Casimir bounds for a Heisenberg magnet in a field on an infinite decorated chain of five sites per cell

Site i has spin sᵢ and spin vector Sᵢ (ħ = 1). H is the sum of h over all shifts of the site numbers by multiples of 5. Enclose the ground-state energy per cell, e₀, for
  h = S₁·S₃ + 4S₁·S₄ + S₂·S₃ + S₂·S₄ + S₂·S₅ + S₂·S₇ + S₂·S₈ + 4S₃·S₆ + 3S₄·S₅ − 8(S₁ᶻ + S₂ᶻ + S₃ᶻ + S₄ᶻ + S₅ᶻ), with all spins 1

Giving each term its own lowest eigenvalue, e₀ ≥ −74. Larger blocks can do better, and the addition of angular momenta solves some of them. Translates of a term count as the same term.

If the spins of two groups of sites add up to p ≥ q, the scalar product of their spin vectors is at least −q(p + 1). Two groups of sites whose spins add up to p and q have, at total spin S, a scalar product of at least [S(S+1) − p(p+1) − q(q+1)]/2. When a block's field μ equals one of its allowed values of S, S(S+1)/2 − μS is least there. Allowing single bonds to take shares of the field, write h as the sum of the left sides in
  2(−S₅ᶻ) ≥ −2
  4[S₆·S₃ − (S₃ + S₆)ᶻ] ≥ 4[(2 − 2·2)/2 − 1] = −8
  S₁·S₃ − (S₁ + S₃)ᶻ ≥ (2 − 2·2)/2 − 1 = −2
  S₁·S₄ ≥ −1·2 = −2
  3[S₁·S₄ − (S₁ + S₄)ᶻ] ≥ 3[(2 − 2·2)/2 − 1] = −6
  S₇·S₂ − (S₂ + S₇)ᶻ ≥ −2
  S₂·S₃ − 2(S₂ + S₃)ᶻ ≥ (6 − 2·2)/2 − 4 = −3
  S₂·S₄ − (S₂ + S₄)ᶻ ≥ −2
  S₂·S₅ − 2(S₂ + S₅)ᶻ ≥ −3
  S₂·S₈ − (S₂ + S₈)ᶻ ≥ −2
  2[S₄·S₅ − (S₄ + S₅)ᶻ] ≥ 2[(2 − 2·2)/2 − 1] = −4
  S₄·S₅ − 2(S₄ + S₅)ᶻ ≥ −3
The shared terms add up: −2 − 1·2 − 2 − 1·2 = −8 for S₅ᶻ; −4 − 1 − 3 = −8 for S₁ᶻ; −4 − 1 − 1·2 − 1 = −8 for S₃ᶻ; 1 + 3 = 4 for S₁·S₄; −3 − 1 − 2 − 1·2 = −8 for S₄ᶻ; −1·2 − 1·2 − 1 − 1·2 − 1 = −8 for S₂ᶻ; 2 + 1 = 3 for S₄·S₅. So e₀ ≥ −39.

Allowing stars (a site with some of its neighbours), write h as the sum of the left sides in
  3[S₆·S₃ − (S₃ + S₆)ᶻ] ≥ −6
  2[S₁·S₄ − (S₁ + S₄)ᶻ] ≥ −4
  (3/4)[S₄·S₅ − 2(S₄ + S₅)ᶻ] ≥ (3/4)[(6 − 2·2)/2 − 4] = −9/4
  (1/4)[S₆·(S₃ + S₈) − 2(S₃ + S₆ + S₈)ᶻ] ≥ (1/4)[(6 − 2 − 6)/2 − 4] = −5/4
  (3/4)S₆·(S₃ + S₈ + S₉) ≥ −(3/4)·1·4 = −3
  S₇·(S₂ + S₁₃) − 2(S₂ + S₇ + S₁₃)ᶻ ≥ (6 − 2 − 6)/2 − 4 = −5
  S₂·(S₃ + S₅) − 2(S₂ + S₃ + S₅)ᶻ ≥ −5
  (5/4)[S₄·(S₁ + S₅) − 2(S₁ + S₄ + S₅)ᶻ] ≥ (5/4)[(6 − 2 − 6)/2 − 4] = −25/4
  S₄·(S₂ + S₅) − 2(S₂ + S₄ + S₅)ᶻ ≥ −5
Here 3 + 1/4 + 3/4 = 4 for S₃·S₆; −3 − 2 − (1/4)·2 − (5/4)·2 = −8 for S₁ᶻ; −3 − (1/4)·4 − 1·2 − 1·2 = −8 for S₃ᶻ; 2 + 3/4 + 5/4 = 4 for S₁·S₄; −2 − (3/4)·2 − (5/4)·2 − 1·2 = −8 for S₄ᶻ; 3/4 + 5/4 + 1 = 3 for S₄·S₅; −(3/4)·2 − 1·2 − (5/4)·2 − 1·2 = −8 for S₅ᶻ; 1/4 + 3/4 = 1 for S₁·S₃; −1·4 − 1·2 − 1·2 = −8 for S₂ᶻ. So e₀ ≥ −151/4 = −37.75.

Over all pairs of a group with total spin S, Σ Sᵢ·Sⱼ = [S(S+1) − Σ sᵢ(sᵢ+1)]/2. Allowing fully connected groups, write h as the sum of the left sides in
  2(−S₅ᶻ) ≥ −2
  (5/2)[S₆·S₃ − (S₃ + S₆)ᶻ] ≥ (5/2)[(2 − 2·2)/2 − 1] = −5
  2[S₁·S₄ − (S₁ + S₄)ᶻ] ≥ −4
  (7/8)[S₄·S₅ − 2(S₄ + S₅)ᶻ] ≥ (7/8)[(6 − 2·2)/2 − 4] = −21/8
  (5/8)[S₆·(S₃ + S₈) − 2(S₃ + S₆ + S₈)ᶻ] ≥ (5/8)[(6 − 2 − 6)/2 − 4] = −25/8
  (1/2)S₆·(S₃ + S₉) ≥ −(1/2)·1·3 = −3/2
  (3/8)S₆·(S₃ + S₈ + S₉) ≥ −(3/8)·1·4 = −3/2
  (9/8)[S₄·(S₁ + S₅) − 2(S₁ + S₄ + S₅)ᶻ] ≥ (9/8)[(6 − 2 − 6)/2 − 4] = −45/8
  S₂·S₄ + S₂·S₅ + S₄·S₅ − 2(S₂ + S₄ + S₅)ᶻ ≥ (6 − 3·2)/2 − 4 = −4
  S₂·S₇ + S₂·S₈ + S₇·S₈ − 3(S₂ + S₇ + S₈)ᶻ ≥ (12 − 3·2)/2 − 9 = −6
Here −2 − (7/8)·2 − (9/8)·2 − 1·2 = −8 for S₅ᶻ, S₄ᶻ; 5/2 + 5/8 + 1/2 + 3/8 = 4 for S₃·S₆; −5/2 − 2 − (5/8)·2 − (9/8)·2 = −8 for S₁ᶻ; −5/2 − (5/8)·4 − 1·3 = −8 for S₃ᶻ; 2 + 1/2 + 3/8 + 9/8 = 4 for S₁·S₄; 7/8 + 9/8 + 1 = 3 for S₄·S₅; 5/8 + 3/8 = 1 for S₁·S₃; −1·2 − 1·6 = −8 for S₂ᶻ. So e₀ ≥ −283/8 = −35.375. Allowing bipartite blocks (two groups with every bond between them) gains nothing.

For an upper bound, take the state, repeated every five sites, with
  S₆ and S₃ + S₉ (spin 2) coupled to spin 1 up, with scalar product −3 and ⟨S₃ᶻ⟩ = ⟨S₉ᶻ⟩ = 3/4, ⟨S₆ᶻ⟩ = −1/2
  S₂ᶻ = S₅ᶻ = 1
In a group of sites at its largest spin p, Sᵢ acts as sᵢ/p times the group's spin, and an inner bond gives sᵢsⱼ. The moments follow from a rule: if spins p and q are coupled to total spin S with Sᶻ = S, the first has the mean z component [S(S+1) + p(p+1) − q(q+1)]/(2S + 2). A bond between separate factors of the state gives ⟨Sᵢᶻ⟩⟨Sⱼᶻ⟩. This gives ⟨h⟩ = (−1/2)·(3/4) + 4·(−3/2) + 3/4 + 3/4 + 1 + 1 + 3/4 + 4·(−3/2) + 3·(3/4) − 8·3 = −239/8 = −29.875.

Hence −35.375 ≤ e₀ ≤ −29.875, a gap of 18% of the trial energy's depth below the spectrum's mean (at 0).